CO¹³⁺ at a bond length of 0.5, lowest π state: finding a lower bound with a short, complete proof

An electron moves around two fixed nuclei on the z axis: A, of charge 8, at z = −0.25, and B, of charge 6, at z = 0.25. Its distances are a from A and b from B. E is the lowest level with angular momentum 1 about the z axis. In atomic units, without the constant Coulomb energy between A and B,
  H = −∇²/2 + V, with V = −8/a − 6/b.
A large variational calculation gives a computed E, which guides the searches but is not used in the proofs. The task is to prove a lower bound without a basis set, and to find an upper bound.

The configurations are |a − b| ≤ 0.5 ≤ a + b. Let c = (a² + b² − 0.25)/(2ab), the cosine of the angle between the directions to A and B. The lowest state is unique and has no nodes beyond those that its symmetry forces, so it is χ times a function of a and b, where χ = x + iy. As ∇²χ = 0, ∇²(χf) = χΔf, where Δf = ∇²f + 2∇χ·∇f/χ. Then
  |∇a|² = 1, |∇b|² = 1, ∇a·∇b = c, Δa = 4/a, Δb = 4/b.

The local energy of φ = χ exp(−S) is
  W = Hφ/φ = V + ΔS/2 − |∇S|²/2.
For any state ψ of this form, integration by parts gives ⟨ψ|H − W|ψ⟩ = ∫|∇ψ − ψ∇φ/φ|²/2 ≥ 0, so E ≥ inf W (Barta's inequality). Here S must be finite inside the region. It may have cusps, but no kink across a surface, which would add a delta function to W. To be checked by hand, the proof must be short, so allow at most 30 terms in the numerator of W minus a constant, as one fraction in a and b. Limits are for ε → 0⁺. Proved bounds are rounded outwards, the window comes from the printed bounds, and its percentage is rounded up.

A beam search adds simple terms to S one at a time, within that limit, with constants sized from the variational calculation. At each step it keeps up to three forms of S, judged by their gap to the computed E and the length of the numerator, and in all it tries about 110. The steps below retrace the winning form, and show in hindsight that all but the last fall short of the final bound. Each new term is compared with others that are picked afterwards, from those that do clearly worse, or from the best few of those that are too long for the search.

Start with S = αa + βb, for which
  W = 2(α − 4)/a + 2(β − 3)/b − α²/2 − β²/2 − αβc.
A search over simple configurations finds a few that bound inf W from above.
  At a = 0.7, b = 0.2 (on the axis, on the side of B), W is W₁ = −α²/2 − αβ − β²/2 + 20α/7 + 10β − 290/7.
  At a = 0.2, b = 0.7 (on the axis, on the side of A), W is W₂ = −α²/2 − αβ − β²/2 + 10α + 20β/7 − 340/7.
So inf W ≤ W₁/2 + W₂/2 = −α²/2 − αβ − β²/2 + 45α/7 + 45β/7 − 45 = −2385/98 − (7α + 7β − 45)²/98. Whatever the coefficients, that is at most −24.3.

Some candidates for a term γf, with all the coefficients optimized (computed):
  f | terms in the numerator | best γ | inf W
  ln(1 + a + b) | 15 | no gain (meaning under about 1% of what is left to gain)
  ab/(0.5 + a + b) | 21 | 4.6 | −19.4
  (a − b)⁶ | 56 | −9.0 | −20.5
  (a − b)² | 15 | −0.95 | −18.5
  ab/(a + b) | 20 | 3.7 | −19.7
  ln(a + b) | 15 | no gain
  (a − b)⁴ | 37 | −3.1 | −19.7
The winning form has f = (a − b)², for which Δf = 20 − 8a/b − 8b/a − 4c, so that S = αa + βb + γ(a − b)² and
  W = 2(α − 4)/a + 4γ(a − b)/a + 2(β − 3)/b − 4γ(a − b)/b + 2γ − 2γc − (α + 2γ(a − b))²/2 − (β − 2γ(a − b))²/2 − c(α + 2γ(a − b))(β − 2γ(a − b)).
A search over simple configurations finds a few that bound inf W from above.
  At a = 0.4, b = 0.5 (on the side of A), W is W₁ = −α²/2 − 2αβ/5 + 3αγ/25 − β²/2 − 3βγ/25 − 3γ²/125 + 5α + 4β + γ − 32.
  At a = 0.3, b = 0.6 (on the side of A), W is W₂ = −α²/2 − 5αβ/9 + 4αγ/15 − β²/2 − 4βγ/15 − 4γ²/25 + 20α/3 + 10β/3 − 10γ/9 − 110/3.
  At a = 0.9, b = 0.4 (on the axis, on the side of B), W is W₃ = −α²/2 − αβ − β²/2 + 20α/9 + 5β − 25γ/9 − 215/9.
So inf W ≤ 17W₁/30 + 7W₂/30 + W₃/5 = −α²/2 − 751αβ/1350 + 293αγ/2250 − β²/2 − 293βγ/2250 − 191γ²/3750 + 29α/6 + 182β/45 − 67γ/270 − 472/15, which is concave. Whatever the coefficients, that is at most −18.44.

Some candidates for a term δf, with all the coefficients optimized (computed):
  f | terms in the numerator | best δ | inf W
  ab/(2 + a + b) | 41 | 2.0 | −18.33
  ln(1 + a² + b²) | 45 | 0.55 | −18.38
  ab | 15 | no gain
  ln(1 + a − b) | 28 | −0.29 | −18.48
  ln(a + b) | 28 | −0.14 | −18.32
  ln(1 + b) | 25 | −0.73 | −18.48
  ln(0.5 + a + b) | 21 | −0.35 | −18.29
The winning form has f = ln(0.5 + a + b), for which Δf = (1 + 6a + 6b)/(ab(1 + 2a + 2b)), so that S = αa + βb + γ(a − b)² + δ ln(0.5 + a + b).
The optimum has α ≈ 3.61, β ≈ 2.44, γ ≈ −0.939 and δ ≈ −0.355. To leave room to round the coefficients, aim for E ≥ −18.3. No short proof of that is found, nor of E ≥ −18.34, so settle for E ≥ −18.4. The best bound proved along the way is E ≥ −18.34, with S = 18a/5 + 49b/20 − 19(a − b)²/20 − 7 ln(0.5 + a + b)/20, but its proof is not short enough to check by hand.

Round the coefficients to fractions one at a time, optimizing the rest again. Repeat with larger denominators, and keep the shortest proof found. With S = 18a/5 + 49b/20 − 19(a − b)²/20 − 7 ln(0.5 + a + b)/20,
  ∂S/∂a = 18/5 − 19(a − b)/10 − 7/(20(0.5 + a + b)) = (29 + 53a + 91b − 38a² + 38b²)/(10(1 + 2a + 2b))
  ∂S/∂b = 49/20 + 19(a − b)/10 − 7/(20(0.5 + a + b)) = (35 + 136a + 60b + 76a² − 76b²)/(20(1 + 2a + 2b))
  ΔS = 72/(5a) − 38(a − b)/(5a) + 49/(5b) + 38(a − b)/(5b) + 19(c − 1)/5 − 7/(5a(0.5 + a + b)) − 7/(5b(0.5 + a + b)) + 7(1 + c)/(10(0.5 + a + b)²)
Multiply W + 18.4 by D = 1600ab(1 + 2a + 2b)², which is positive, one part at a time:
  D(V + 18.4) = −9600a − 12800b − 38400a² − 60160ab − 51200b² − 38400a³ − 10240a²b − 23040ab² − 51200b³ + 117760a³b + 235520a²b² + 117760ab³
  DΔS/2 = −660 + 4080a + 7760b + 34080a² + 52480ab + 48800b² + 61760a³ + 78400a²b + 93120ab² + 76480b³ + 30400a⁴ − 60800a²b² + 30400b⁴
  D|∇S|²/2 = 8ab(29 + 53a + 91b − 38a² + 38b²)² + (29 + 53a + 91b − 38a² + 38b²)(35 + 136a + 60b + 76a² − 76b²)(−1 + 4a² + 4b²) + 2ab(35 + 136a + 60b + 76a² − 76b²)²
    = −1015 − 5799a − 4925b − 4022a² − 6378ab − 526b² + 24336a³ + 58696a²b + 72680ab² + 24336b³ + 35216a⁴ + 114696a³b + 154704a²b² + 142664ab³ + 21232b⁴ − 4560a⁵ + 27664a⁴b − 37088a³b² − 9120a²b³ + 41648ab⁴ − 18544b⁵ − 11552a⁶ + 23104a⁵b + 11552a⁴b² − 46208a³b³ + 11552a²b⁴ + 23104ab⁵ − 11552b⁶
  N = D(W + 18.4) = 355 + 279a − 115b − 298a² − 1302ab − 1874b² − 976a³ + 9464a²b − 2600ab² + 944b³ − 4816a⁴ + 3064a³b + 20016a²b² − 24904ab³ + 9168b⁴ + 4560a⁵ − 27664a⁴b + 37088a³b² + 9120a²b³ − 41648ab⁴ + 18544b⁵ + 11552a⁶ − 23104a⁵b − 11552a⁴b² + 46208a³b³ − 11552a²b⁴ − 23104ab⁵ + 11552b⁶
Put a = v/2 + w and b = 1/2 − v/2 + w, with 0 ≤ v ≤ 1 and w ≥ 0. Then
  N = 1280 − 9362v + 3804w + 26946v² − 37448vw + 6536w² − 30096v³ + 107784v²w − 37448vw² + 9360w³ + 11552v⁴ − 120384v³w + 107784v²w² + 2528w⁴ + 46208v⁴w − 120384v³w² + 46208v⁴w²
    Its terms come closest to cancelling near v = 1, w = 0.13, so try simple squares, including some that are small there, and choose among them by linear programming:
    = 10(1 − 3v)²(1 − v)²(117 + 480w + 500w²) + 100(1 + 2w)(1 − 6w)² + (1 + 1008v² + 272vw + 2728v²w + 2000vw² + 1192v²w²)(1 − v)² + 9 + 4w + 197v² + 680vw + 336w² + 552vw² + 2160w³ + 14v⁴ + 592v²w² + 2528w⁴ + 280v⁴w + 16v⁴w²
In the final forms, every term is a product of squares and of factors that are nonnegative in the allowed ranges, so W ≥ −18.4 everywhere, and E ≥ −18.4.

For an upper bound, try ψ = χP exp(−S), with S = α(a + b) and P a polynomial. With the parameters optimized (computed), a constant polynomial gives −17.960. Add up to three more terms, one at a time, for as long as each closes at least 5% of the gap to the computed E and leaves the working short.
For the first of them, 13 candidates are tried. The best, and a few of those that do clearly worse, would give:
  a: −18.075
  b⁴: −17.963
  b²: −18.119
  (a − b)⁴: −18.003
  (a − b)³: −18.018
Keep b².
The other 12 are tried for the next term, and are listed in the same way:
  ab: −18.119
  a²: −18.149
  (a + b)²: −18.130
  b³: −18.122
Keep a².
The other 11 are tried for the next term, and are listed in the same way:
  a⁴: −18.150
  b: −18.149
  b⁴: −18.159
  a³: −18.150
  (a − b)²: −18.157
Keep b⁴.

Take S = 29(a + b)/7 and P = 2 + 10b² + 5a² + 5b⁴. By the variational principle E ≤ ⟨WP² + |∇P|²/2⟩/⟨P²⟩, where ⟨X⟩ is the mean of X with weight |χ|² exp(−2S). Here
  W = V + ΔS/2 − |∇S|²/2 = 2/(7a) + 16/(7b) − 841(1 + c)/49
  P² = 4 + 20a² + 40b² + 25a⁴ + 100a²b² + 120b⁴ + 50a²b⁴ + 100b⁶ + 25b⁸
  |∇P|²/2 = 50a² + 200b² + 200abc + 400b⁴ + 200ab³c + 200b⁶
Put a = 0.25(λ + μ) and b = 0.25(λ − μ). The volume element times |χ|² is proportional to (1 − μ²)(λ² − 1)(λ² − μ²), with μ from −1 to 1 and λ from 1 to ∞. Every integrand is then a polynomial times exp(−kλ), and the integrals Aₙ of λⁿ exp(−kλ) obey Aₙ = A₀ + nAₙ₋₁/k.
With the exact means, ⟨P²⟩ ≈ 37.1781 and ⟨WP² + |∇P|²/2⟩ ≈ −675.106, which proves E ≤ −18.158.

Together, −18.4 ≤ E ≤ −18.158, a window of 0.242. The continuum for this symmetry starts at 0, so the state is bound, and the window is at most 1.4% of its binding energy.